Slicing a valley into transverse oscillators

A particle in two dimensions has H = −∇² + V with V = (4x² + 1/2)²(y − x)² (ħ²/2m = 1). E₀ is its lowest energy. Bound E₀ from below by solving for y at fixed x, and from above by a trial state.

Bounds are rounded outwards (lower ones down, upper ones up). Gaps and percentages come from the rounded numbers as printed.

At fixed x the y oscillator has energy at least 4x² + 1/2. So E₀ is at least the lowest level of a particle on the line, for which now V = 4x² + 1/2. That confines, though the valley's floor is flat. Its ground state is even, so work on x > 0. For real W(x), integrating ‖ψ′ + Wψ‖² by parts gives H = A†A + U, with A = d/dx + W and U = V + W′ − W² (W(0) = 0 leaves no boundary term). As A†A ≥ 0, E₀ ≥ inf U, and a number lies under U if the difference can be written with no negative term.

With W = ax, U = (4 − a²)x² + a + 1/2, and inf U is largest near a = 2.00. For W = 2x,
  W′ = 2 and W² = 4x²
  U = 5/2
so E₀ ≥ 5/2 = 2.5.

Upper bound, in the plane. Under ψ², let x and y − κx be independent Gaussians with variances α and β, and means 0. The Gaussian has ⟨H⟩ = 1/(4α) + 1/(4β) + κ²/(4β) + β(48α² + 4α + 1/4) + (1 − κ)²(240α³ + 12α² + α/4), and α = 1/6, β = 1/3 and κ = 2/3 give E₀ ≤ 3/2 + 3/4 + 1/3 + 3/4 + 107/648 = 2267/648 < 3.50.

So 2.50 ≤ E₀ ≤ 3.50, a gap of 31% of the zero-point energy. Numerically (uncertified) E₀ ≈ 3.189. On the same scale the lower bound misses it by 22%, and the upper by 9.8%. The problem on the line has its level near 2.500, so slicing causes 100% of the best lower bound's miss.